The curvature of the energy in N for the spin-1/2 XXZ model on the complete bipartite graph of 2 + 3 sites

The bonds ⟨ij⟩ are 1–3, 1–4, 1–5, 2–3, 2–4, 2–5. H = Σ J [SᵢˣSⱼˣ + SᵢʸSⱼʸ + Δ SᵢᶻSⱼᶻ], in the sector whose total Sᶻ is N below its maximum. With E(N) the lowest eigenvalue, is G = E(N + 1) + E(N − 1) − 2E(N) positive?
  (a) N = 2; J = 4; Δ = 1/2
  (b) N = 2; J = 4; Δ = 1
  (c) N = 2; J = 4; Δ = 4

Bounds are rounded outwards (lower ones down, upper ones up). Percentages come from the rounded numbers as printed.

(a) Take N = 1. Turn sites 1 and 2 by π about z, which reverses the sign of the transverse terms (Marshall). No off-diagonal element is positive, so by Perron–Frobenius some ground state is nonnegative and has every symmetry. Up to the site permutations (3 4 5), (1 2) and (3 4), the amplitudes (with their weights) are ψ₁ on ↓↑↑↑↑ (2), ψ₂ on ↑↑↓↑↑ (3). The weight w counts the configurations that share an amplitude. H is symmetric for the squared norm Σ wψ², and ⟨H⟩ = Σ wψ(Hψ)/Σ wψ². On the amplitudes, H acts as
  (Hψ)₁ = −6ψ₂
  (Hψ)₂ = −4ψ₁ + ψ₂
For any positive ψ, the lowest level is a weighted average of the entry-by-entry ratios Hψ/ψ, as the overlap of ψ with that nonnegative ground state shows. So the least ratio is a lower bound (Barta), while ⟨H⟩ is an upper bound. ψ = (19, 14) gives Hψ = (−84, −62), with ratios of about −4.42, −4.43. The least gives E(1) ≥ −31/7 ≥ −4.4286, and ⟨H⟩ = (−3192 − 2604)/(722 + 588) = −2898/655 ≤ −4.4244.

Take N = 2. The amplitudes (with their weights) are ψ₁ on ↓↓↑↑↑ (1), ψ₂ on ↓↑↓↑↑ (6), ψ₃ on ↑↑↓↓↑ (3). Now
  (Hψ)₁ = −3ψ₁ − 12ψ₂
  (Hψ)₂ = −2ψ₁ − 4ψ₃
  (Hψ)₃ = −8ψ₂ − ψ₃
ψ = (39, 18, 19) gives Hψ = (−333, −154, −163), with ratios of about −8.54, −8.56, −8.58. The least gives E(2) ≥ −163/19 ≥ −8.5790, and ⟨H⟩ = (−12987 − 16632 − 9291)/(1521 + 1944 + 1083) = −6485/758 ≤ −8.5554.

Take N = 3. The amplitudes (with their weights) are ψ₁ on ↓↓↓↑↑ (3), ψ₂ on ↓↑↓↓↑ (6), ψ₃ on ↑↑↓↓↓ (1). Now
  (Hψ)₁ = −ψ₁ − 8ψ₂
  (Hψ)₂ = −4ψ₁ − 2ψ₃
  (Hψ)₃ = −12ψ₂ − 3ψ₃
ψ = (19, 18, 39) gives Hψ = (−163, −154, −333), with ratios of about −8.58, −8.56, −8.54. The least gives E(3) ≥ −163/19 ≥ −8.5790, and ⟨H⟩ = (−9291 − 16632 − 12987)/(1083 + 1944 + 1521) = −6485/758 ≤ −8.5554.

Hence G ≥ −8.579 − 4.4286 − 2·(−8.5554) = 4.1032 and G ≤ −8.5554 − 4.4244 − 2·(−8.579) = 4.1782, a range of 1.8% of the uncertified numerical value 4.131. So G > 0, and at any chemical potential μ strictly between −4.1268 and −0.0236, E − μN is lower at N = 2 than at 1 or 3.

(b) Take N = 1. Up to the site permutations (3 4 5), (1 2) and (3 4), the amplitudes (with their weights) are ψ₁ on ↓↑↑↑↑ (2), ψ₂ on ↑↑↓↑↑ (3). Now
  (Hψ)₁ = −6ψ₂
  (Hψ)₂ = −4ψ₁ + 2ψ₂
ψ = (3, 2) gives Hψ = (−12, −8), and the ratios are all equal, so E(1) = −4.

Take N = 2. The amplitudes (with their weights) are ψ₁ on ↓↓↑↑↑ (1), ψ₂ on ↓↑↓↑↑ (6), ψ₃ on ↑↑↓↓↑ (3). Now
  (Hψ)₁ = −6ψ₁ − 12ψ₂
  (Hψ)₂ = −2ψ₁ − 4ψ₃
  (Hψ)₃ = −8ψ₂ − 2ψ₃
ψ = (3, 1, 1) gives Hψ = (−30, −10, −10), and the ratios are all equal, so E(2) = −10.

Take N = 3. The amplitudes (with their weights) are ψ₁ on ↓↓↓↑↑ (3), ψ₂ on ↓↑↓↓↑ (6), ψ₃ on ↑↑↓↓↓ (1). Now
  (Hψ)₁ = −2ψ₁ − 8ψ₂
  (Hψ)₂ = −4ψ₁ − 2ψ₃
  (Hψ)₃ = −12ψ₂ − 6ψ₃
ψ = (1, 1, 3) gives Hψ = (−10, −10, −30), and the ratios are all equal, so E(3) = −10.

Hence G ≥ −10 − 4 − 2·(−10) = 6 and G ≤ −10 − 4 − 2·(−10) = 6. So G > 0, and at any chemical potential μ strictly between −6 and 0, E − μN is lower at N = 2 than at 1 or 3.

(c) Take N = 1. Up to the site permutations (3 4 5), (1 2) and (3 4), the amplitudes (with their weights) are ψ₁ on ↓↑↑↑↑ (2), ψ₂ on ↑↑↓↑↑ (3). Now
  (Hψ)₁ = −6ψ₂
  (Hψ)₂ = −4ψ₁ + 8ψ₂
ψ = (18, 7) gives Hψ = (−42, −16), with ratios of about −2.33, −2.29. The least gives E(1) ≥ −7/3 ≥ −2.3334, and ⟨H⟩ = (−1512 − 336)/(648 + 147) = −616/265 ≤ −2.3245.

Take N = 2. The amplitudes (with their weights) are ψ₁ on ↓↓↑↑↑ (1), ψ₂ on ↓↑↓↑↑ (6), ψ₃ on ↑↑↓↓↑ (3). Now
  (Hψ)₁ = −24ψ₁ − 12ψ₂
  (Hψ)₂ = −2ψ₁ − 4ψ₃
  (Hψ)₃ = −8ψ₂ − 8ψ₃
ψ = (23, 2, 1) gives Hψ = (−576, −50, −24), with ratios of about −25.04, −25, −24. The least gives E(2) ≥ −576/23 ≥ −25.0435, and ⟨H⟩ = (−13248 − 600 − 72)/(529 + 24 + 3) = −3480/139 ≤ −25.0359.

Take N = 3. The amplitudes (with their weights) are ψ₁ on ↓↓↓↑↑ (3), ψ₂ on ↓↑↓↓↑ (6), ψ₃ on ↑↑↓↓↓ (1). Now
  (Hψ)₁ = −8ψ₁ − 8ψ₂
  (Hψ)₂ = −4ψ₁ − 2ψ₃
  (Hψ)₃ = −12ψ₂ − 24ψ₃
ψ = (1, 2, 23) gives Hψ = (−24, −50, −576), with ratios of about −24, −25, −25.04. The least gives E(3) ≥ −576/23 ≥ −25.0435, and ⟨H⟩ = (−72 − 600 − 13248)/(3 + 24 + 529) = −3480/139 ≤ −25.0359.

Hence G ≥ −25.0435 − 2.3334 − 2·(−25.0359) = 22.6949 and G ≤ −25.0359 − 2.3245 − 2·(−25.0435) = 22.7266, a range of 0.14% of the numerical value 22.712. So G > 0, and at any chemical potential μ strictly between −22.7025 and −0.0076, E − μN is lower at N = 2 than at 1 or 3.